Replacing the long-range repulsion in a C₁₂H₁₂ non-Kekulé diradical with one hexagon by a short-range lower bound

The molecule is C₁₂H₁₂, with the SMILES [CH2]C=Cc1cccc(C=C[CH2])c1. Its 12 carbons, numbered in that order, have one π orbital each, and the 12 bonds are 1–2–…–11, 4–12 and 8–12. The Hamiltonian is H = −t Σ hᵢⱼ + U Σ nᵢ↑nᵢ↓ + Σ Vᵢⱼ(nᵢ − 1)(nⱼ − 1), where hᵢⱼ = Σσ (c†ᵢσ cⱼσ + h.c.) hops along a bond. Here t = 2.4 eV and U = 8 eV. The geometry is idealized as flat, with bonds of 1.4 Å, regular rings, radial bonds from the rings and 120° angles in the chains; 1–2–3–4, 2–3–4–12, 12–8–9–10 and 8–9–10–11 are trans. The last sum has each pair of atoms once. At r Å apart, Vᵢⱼ is the screened form U/(2√(1 + 0.6117r²)) rounded to 0.01 eV, which at the shortest distances gives 2.70 eV at 1.40 Å, 1.87 eV at 2.42 Å and 1.66 eV at 2.80 Å.

E₀ is the lowest energy of this finite Pariser–Parr–Pople model with 12 π electrons. How much of the repulsion can a short-range model keep, while staying below it as an operator?

Bounds are rounded outwards (lower ones down, upper ones up), and the uniform repulsion W is rounded down. Errors come from the printed numbers.

Up to one-body terms the repulsion is ½Σᵢⱼ Vᵢⱼnᵢnⱼ, with Vᵢᵢ = U. Some of its rows are:
atom 1: 8.00, 2.70, 1.87, 1.31, 1.16, 0.89, 0.78, 0.82, 0.69, 0.59, 0.52, 1.02
atom 2: 2.70, 8.00, 2.70, 1.87, 1.66, 1.16, 0.98, 1.02, 0.82, 0.69, 0.59, 1.31
atom 3: 1.87, 2.70, 8.00, 2.70, 1.87, 1.31, 1.16, 1.31, 1.02, 0.82, 0.69, 1.87
atom 4: 1.31, 1.87, 2.70, 8.00, 2.70, 1.87, 1.66, 1.87, 1.31, 1.02, 0.82, 2.70
atom 5: 1.16, 1.66, 1.87, 2.70, 8.00, 2.70, 1.87, 1.66, 1.16, 0.98, 0.78, 1.87
atom 6: 0.89, 1.16, 1.31, 1.87, 2.70, 8.00, 2.70, 1.87, 1.31, 1.16, 0.89, 1.66

Put xᵢ = nᵢ − 1, so that Σxᵢ = 0; all eigenvalues below are on such neutral vectors. If V − W is positive semidefinite on them, dropping ½x·(V − W)x can only lower the energy. This is Onsager's argument, and it leaves the repulsion W and a one-body potential. The simpler model's ground state, tried in the full H, also gives an upper bound. A uniform on-site W can be as large as V's least eigenvalue, 4.617 eV, whose charge pattern is (0.01, −0.12, 0.20, −0.46, 0.35, −0.32, 0.35, −0.46, 0.20, −0.12, 0.01, 0.35). With W = 4.61 eV, the dropped term's mean in H's numerical ground state is spread over V's eigenvectors as follows.

eigenvalue v | ⟨x²⟩ along it | ½(v − 4.61)⟨x²⟩
4.617 | 0.6151 | 0.002
4.763 | 0.5049 | 0.039
4.981 | 0.4892 | 0.091
5.027 | 0.4773 | 0.100
5.126 | 0.4631 | 0.119
5.683 | 0.3085 | 0.166
5.738 | 0.3065 | 0.173
6.930 | 0.2002 | 0.232
7.388 | 0.1994 | 0.277
9.257 | 0.0719 | 0.167
11.529 | 0.0498 | 0.172

A small semidefinite program then chooses, for each of three ranges, a W that is positive semidefinite on neutral vectors and makes that mean nearly least, and V − W ⪰ 0 is checked exactly after rounding. The table has one entry of each symmetry class where some W isn't 0.

atom or pair | V | W on-site | W up to one bond | W up to two bonds
1 | 8.00 | 5.93 | 6.50 | 6.92
2 | 8.00 | 4.23 | 5.80 | 6.09
3 | 8.00 | 5.33 | 5.26 | 6.36
4 | 8.00 | 3.98 | 5.45 | 5.73
5 | 8.00 | 5.04 | 5.70 | 6.02
6 | 8.00 | 4.41 | 6.00 | 6.46
12 | 8.00 | 5.33 | 5.44 | 6.19
1–2 | 2.70 | 0 | 1.03 | 1.33
2–3 | 2.70 | 0 | 0.38 | 1.03
3–4 | 2.70 | 0 | 0.47 | 0.88
4–5 | 2.70 | 0 | 0.51 | 0.64
4–12 | 2.70 | 0 | 0.55 | 0.79
5–6 | 2.70 | 0 | 0.76 | 1.09
1–3 | 1.87 | 0 | 0 | 0.66
2–4 | 1.87 | 0 | 0 | 0.11
3–5 | 1.87 | 0 | 0 | 0.20
3–12 | 1.87 | 0 | 0 | 0.39
4–6 | 1.87 | 0 | 0 | 0.11
4–8 | 1.87 | 0 | 0 | 0.07
5–7 | 1.87 | 0 | 0 | 0.36
5–12 | 1.87 | 0 | 0 | 0.13

Each interacting model's energy is certified by Barta's inequality in Lieb's cone of spin-reflection-positive states, in about 8.3 s. The best determinant found, with Sᶻ = 1, gives −20.713 eV, which is 1.867 eV above the last row's upper bound. Errors are measured from that bound, as shares of this correlation energy.

W | largest eigenvalue of V − W | dropped term's mean in H's state | Σ⟨nᵢ↑nᵢ↓⟩ in the simpler model | E₀ ≥ | E₀ ≤ | lower bound's error
none (Hartree) | 11.53 | 10.033 | degenerate | −35.436 | – | 689%
uniform on-site | 6.92 | 1.538 | 2.01 | −24.239 | −22.446 | 89%
on-site | 6.65 | 1.188 | 1.96 | −23.855 | −22.484 | 68%
up to one bond | 4.76 | 0.567 | 1.90 | −23.170 | −22.557 | 32%
up to two bonds | 3.16 | 0.268 | 1.87 | −22.856 | −22.573 | 15%
all of V | 0.00 | 0.000 | 1.84 | −22.581 | −22.580 | –

Cutting V off in the fluctuations x, while keeping the one-body potential, isn't safe. Taking U alone or U and the bonds' Vᵢⱼ as W leaves least eigenvalues of −3.38 and −4.14 eV in V − W, and gives energies of about −18.436 and −22.365 eV, both above E₀.